3-state Potts model on the cation lattice of the Th₃P₄ structure type, with J₁ and J₂

The infinite cation lattice of the Th₃P₄ structure type has sites (1,0,−2), (−2,1,0), (2,3,0), (0,−2,1), (3,0,2), (0,2,3), repeated with periods (4,4,4), (4,−4,4) and (−4,4,4), with metric R² = x² + y² + z². Each site has one of 3 colours s, and H = Σ J δ(sᵢ, sⱼ), counting each pair once, with couplings labelled by symmetry class.

class | R² | example | pairs per site
1 | 14 | (−2,1,0) to (0,−2,1) | 4
2 | 20 | (−2,1,0) to (2,3,0) | 2

Bound the ground-state energy per site, E₀, for (J₁, J₂) = (6, 1) and (2, 1).

With spatial averages P = ⟨δ(sᵢ, sⱼ)⟩, the energy per site is E = 4J₁P₁ + 2J₂P₂. An inequality that holds in every state of a small cluster can be averaged over all the cluster's symmetry images. That makes it a linear constraint on these moments in any configuration, periodic or not. Below, a, b, c, … are the values on a cluster's sites, in order, and brackets give the classes of their pairs. Each step adds a constraint that the last optimum violates, and minimizes E again. The steps were picked from a wider search, with the final certificate known.

For (6, 1), E = 24P₁ + 2P₂. Term by term, E ≥ 0 at the moments (P₁, P₂) = (0, 0).
On the tetrahedron a (1,0,−2), b (−1,4,−2), c (−2,1,0), d (2,3,0) [ac, ad, bc, bd in class 1; ab, cd in 2], unit weights give ⟨Σ N²⟩ = 4 + 8P₁ + 4P₂ ≥ 4+1+1, or L₁ = −1 + 4P₁ + 2P₂ ≥ 0. Here N is the total weight of the sites of one colour, and 3 integers with a given sum have the least Σ N² when as equal as possible. It was −1 at the last optimum; now linear programming gives E ≥ 1 at (0, 1/2).
On the 6-site cluster a (1,0,−2), b (4,−2,−1), c (−2,1,0), d (2,3,0), e (0,−2,1), f (3,0,2), with [ab] for δ(a, b), add these lines, whose means follow the arrows:
  2([ab] + [bf] + [df]) + [ac] + [ad] + [ae] + [ce] + [ef] → 11P₁
  [af] + [be] − [cd] → P₂
  [bd] − [cf] → 0, in a further class 3, with R² = 30
Over 3⁶ states the least sum is 1, so L₂ = −1 + 11P₁ + P₂ ≥ 0. It was −1/2; now E ≥ 2 at (0, 1).
The certificate is E − 2 = 2L₂ + 2P₁, in which no term is negative. From above, a search of periodic cells suggests colour 1 where x ≡ 1, 3 mod 4; colour 2 for 2; otherwise colour 3 (6-site cell). Per cell 0 of 24 and 12 of 12 pairs are alike, which matches the optimum, so E₀ = 2.
Relative to the ordering energy (a uniformly random configuration’s energy minus this one’s), 26/3 − 2 = 20/3, the gap went 30%, 15%, 0, and dropping one constraint reopens it to 15% (L₂). For general couplings the multipliers are 2J₂ on L₂ and 4J₁ − 22J₂ on P₁. Varying J₂ alone, the proof holds for 0 ≤ J₂ ≤ 12/11.

For (2, 1), E = 8P₁ + 2P₂. With L₁ and L₂, E ≥ 11/9 at (1/18, 7/18).
On a (4,2,−3), b (1,0,−2), c (4,−2,−1), d (−2,1,0), e (6,1,0), f (2,3,0), g (0,−2,1), k (3,0,2), l (0,2,3), add:
  10([bg] + [ck]) + 8([bc] + [bf] + [fk] + [gk]) + 2([ab] + [bd] + [ek] + [kl]) → 60P₁
  4([bk] + [cg]) − ([ac] + [gl]) → 6P₂
  4([cf] + [fg]) − 2([ak] + [be] + [bl] + [dk]) → 0, in class 3
  [ad] + [el] − ([cd] + [eg]) → 0, in a further class 4, with R² = 46
Over 3⁹ states the least sum is 6, so L₃ = −1 + 10P₁ + P₂ ≥ 0. It was −1/18; now E ≥ 5/4 at (1/16, 3/8).
The certificate is E − 5/4 = (3/4)L₁ + (1/2)L₃. Take colour 1 at (1,0,−10), (2,−3,−4), (−2,−1,−4), (−1,4,−2), (4,6,−1), (6,1,0), (0,−2,1), (−5,0,2), (−3,4,2), (0,2,3), (4,2,5), (2,3,8); colour 2 at (0,2,−5), (4,2,−3), (−1,−4,−2), (4,−2,−1), (−2,1,0), (2,3,0), (0,−10,1), (−3,−4,2), (6,−1,4), (2,5,4), (1,0,6), (3,0,10); otherwise colour 3, with periods (8,0,−8), (0,8,−8), (8,8,8) (36-site cell). Per cell 9 of 144 and 27 of 72 pairs are alike, which matches the optimum, so E₀ = 5/4.
Relative to the ordering energy, 10/3 − 5/4 = 25/12, the gap went 1.3%, 0, and dropping one constraint reopens it to 22% (L₁) or 1.3% (L₃). As P₂ = 3/8 + (5/8)L₁ − (1/4)L₃, any configuration within ε of E₀ has 3/8 − (1/2)ε ≤ P₂ ≤ 3/8 + (5/6)ε.

The searches whose results were kept took 0.3 s.